Two qubits with Heisenberg exchange, and two modes with transverse and quadrature coupling

With Pauli matrices X, Y, Z and untruncated oscillators a and b, in units of a's quantum,
H = 0.5Z₁ + Z₂ − 0.5(X₁X₂ + Y₁Y₂ + Z₁Z₂) + a†a + b†b + 0.3(X₁ + X₂)(a + a†) + [(0.5iY₁ + 0.25iY₂)b† + h.c.].
Bound the ground energy E from below, by sums of squares and by constraints on the ground state's moments.

Bounds are rounded outwards (lower ones down, upper ones up). Gaps and percentages come from the printed numbers, unless stated otherwise.

H is real and commutes with Z₁Z₂(−1)^(a†a + b†b). A Ritz state with up to 8 quanta gives E ≤ −2.22591616, which is S ≈ 0.226 below the uncoupled level at −2.000. Dropping the squares A†A with A = 0.3(X₁ + X₂) + a and A†A with A = 0.5iY₁ + 0.25iY₂ + b leaves −0.4925 + 0.5Z₁ + Z₂ − 0.68X₁X₂ − 0.75Y₁Y₂ − 0.5Z₁Z₂, so E ≥ −2.4942, a gap of 1.2 S.

Any other squares A†A may be dropped too, if what remains acts on the qubits alone. Letting A combine a, a†, b, b† and qubit operators of the same symmetry gives −2.2367, closing 96% of that gap. Further terms in A, the best pair first, with the runners-up in brackets:
Z₁b and Z₁b†: −2.2285, 99% closed (in their place, the pair with Z₁Z₂b would reach about −2.2292 and that with Y₁Y₂b −2.2315).
Z₁a and Z₁a†: −2.2273, 99% closed (in their place, the pair with Z₁Z₂a would reach about −2.2274 and that with Z₂a −2.2276).

Pruned and rounded, such a certificate is H = R + Σ Qᵢⱼvᵢ†vⱼ, with Q positive semidefinite and given by its lower triangle:
v = (X₁, iY₁, X₂, iY₂, a, a†, b, b†, Z₁b),
Q = [0.341; −0.347, 0.453; −0.02, 0.049, 0.42; 0.045, −0.02, −0.403, 0.422; 0.237, −0.092, 0.222, −0.091, 0.956; 0.063, −0.092, 0.078, −0.091, 0, 0.044; −0.13, 0.387, −0.076, 0.192, −0.04, −0.105, 0.924; 0.13, −0.113, 0.076, −0.058, 0.105, 0.04, 0, 0.075; 0, 0, 0, 0, 0, 0, 0, 0, 0.001].
Expanding reproduces H's terms with oscillators, for example:
X₁a: 0.237 + 0.063 = 0.3
X₂a: 0.222 + 0.078 = 0.3
iY₁b: −0.387 − 0.113 = −0.5
iY₂b: −0.192 − 0.058 = −0.25
a†a: 0.956 + 0.044 = 1
b†b: 0.924 + 0.075 + 0.001 = 1
iY₁a: 0.092 − 0.092 = 0
iY₂a: 0.091 − 0.091 = 0
X₁b: −0.13 + 0.13 = 0
X₂b: −0.076 + 0.076 = 0
What remains is R = −1.755 − 0.194(Z₁ − Z₂) − 0.46(X₁X₂ + Y₁Y₂) − 0.5Z₁Z₂, whose lowest eigenvalue gives E ≥ −2.255. This short version closes 89% of the first gap.

Allowing every A that is linear in the oscillators is the same as minimizing ⟨H⟩ over moments of degree 2 with all ⟨A†A⟩ ≥ 0, and gives −2.226008. An eigenstate also has ⟨[H, O]⟩ = 0, which that optimum violates. Of the most violated cases, these four gain most, with shares from unrounded bounds:
[H, X₂a] = −0.3 − 0.3X₁X₂ − X₂a + 2iY₂a + i(Y₁Z₂a − Z₁Y₂a) − 0.5(Z₂ab − Z₂b†a) has the mean 9.8e-4. Imposed alone, it closes under 1% of what is left.
[H, iY₁Z₂b] = 0.5Z₂ − 0.25iY₁X₂ − X₁b + X₂b + X₁Z₂b − iY₁Z₂b + 0.6(Y₁Y₂ab + Y₁Y₂a†b − Z₁Z₂ab − Z₁Z₂a†b) + 0.5i(Y₁X₂b² − Y₁X₂b†b) has the mean 7.3e-4. Imposed alone, it closes under 1% of what is left.
[H, X₁a] = −0.3 − 0.3X₁X₂ − X₁a + iY₁a − i(Y₁Z₂a − Z₁Y₂a) − Z₁ab + Z₁b†a has the mean 7.3e-4. Imposed alone, it closes under 1% of what is left.
[H, iY₁Z₂a] = 0.3(Y₁Y₂ − Z₁Z₂) − X₁a + X₂a + X₁Z₂a − iY₁Z₂a + 0.6(Y₁Y₂a² + Y₁Y₂a†a − Z₁Z₂a² − Z₁Z₂a†a) + 0.5i(Y₁X₂ab − Y₁X₂b†a) has the mean −8.7e-4. Imposed alone, it closes under 1% of what is left.
A ground state has ⟨O†[H, O]⟩ ≥ 0 as well, since O cannot lower its energy. The cases that limit the fourth moments are
O = a²: ⟨0.6(X₁a†²a + X₂a†²a) + 2a†²a²⟩ ≤ 0.
O = ab: ⟨0.5iY₁a†b†a + 0.25iY₂a†b†a + 0.3(X₁a†b†b + X₂a†b†b) + 2a†b†ab⟩ ≤ 0.
O = b²: ⟨iY₁b†²b + 0.5iY₂b†²b + 2b†²b²⟩ ≤ 0.

In the table O runs over the products whose commutator fits the degree, and ⟨Oᵢ†[H, Oⱼ]⟩ is a positive matrix.
constraints | moments | lower bound | gap/S | time
degree 2: squares | 65 | −2.226008 | 4.1e-4 | 20 ms
and [H, O] | 65 | −2.225969 | 2.3e-4 | 30 ms
and O†[H, O] | 65 | −2.225969 | 2.3e-4 | 50 ms
degree 4: squares alone | 291 | −2.226008 | 4.1e-4 | 0.3 s
and O†[H, O] for O = a², ab, b² | 291 | −2.2259187 | 1.1e-5 | 0.2 s
and [H, O] | 291 | −2.22591697 | 3.6e-6 | 0.3 s
and O†[H, O] | 291 | −2.22591618* | 8.8e-8 | 0.8 s
*Proved, but the solver was too inaccurate to tell whether these constraints give more.
Squares of degree 4 alone gain nothing, as their quartic terms cannot cancel. The solver's residuals are bounded with the ground state's ‖aᵏψ‖ ≤ 0.6ᵏ and ‖bᵏψ‖ ≤ 0.75ᵏ, which follow from taking those powers for O. Maximizing ⟨H⟩ under the last row's constraints gives E ≤ −2.2259161 with no trial state.

With ⟨H⟩ held below the Ritz bound, the sixth row encloses these moments of the equal mixture of ground states:
moment | first row's optimum (uncertified) | proved
⟨Z₁⟩ | −0.861 | [−0.8614, −0.8613]
⟨Z₂⟩ | −0.936 | [−0.9360, −0.9359]
⟨X₁X₂⟩ | 0.054 | [0.0536, 0.0537]
⟨Y₁Y₂⟩ | 0.118 | [0.1172, 0.1173]
⟨Z₁Z₂⟩ | 0.811 | [0.8113, 0.8114]
⟨X₁a⟩ | −0.144 | [−0.1443, −0.1442]
⟨X₂a⟩ | −0.125 | [−0.1246, −0.1245]
⟨iY₁b⟩ | 0.258 | [0.2573, 0.2575]
⟨iY₂b⟩ | 0.164 | [0.1637, 0.1638]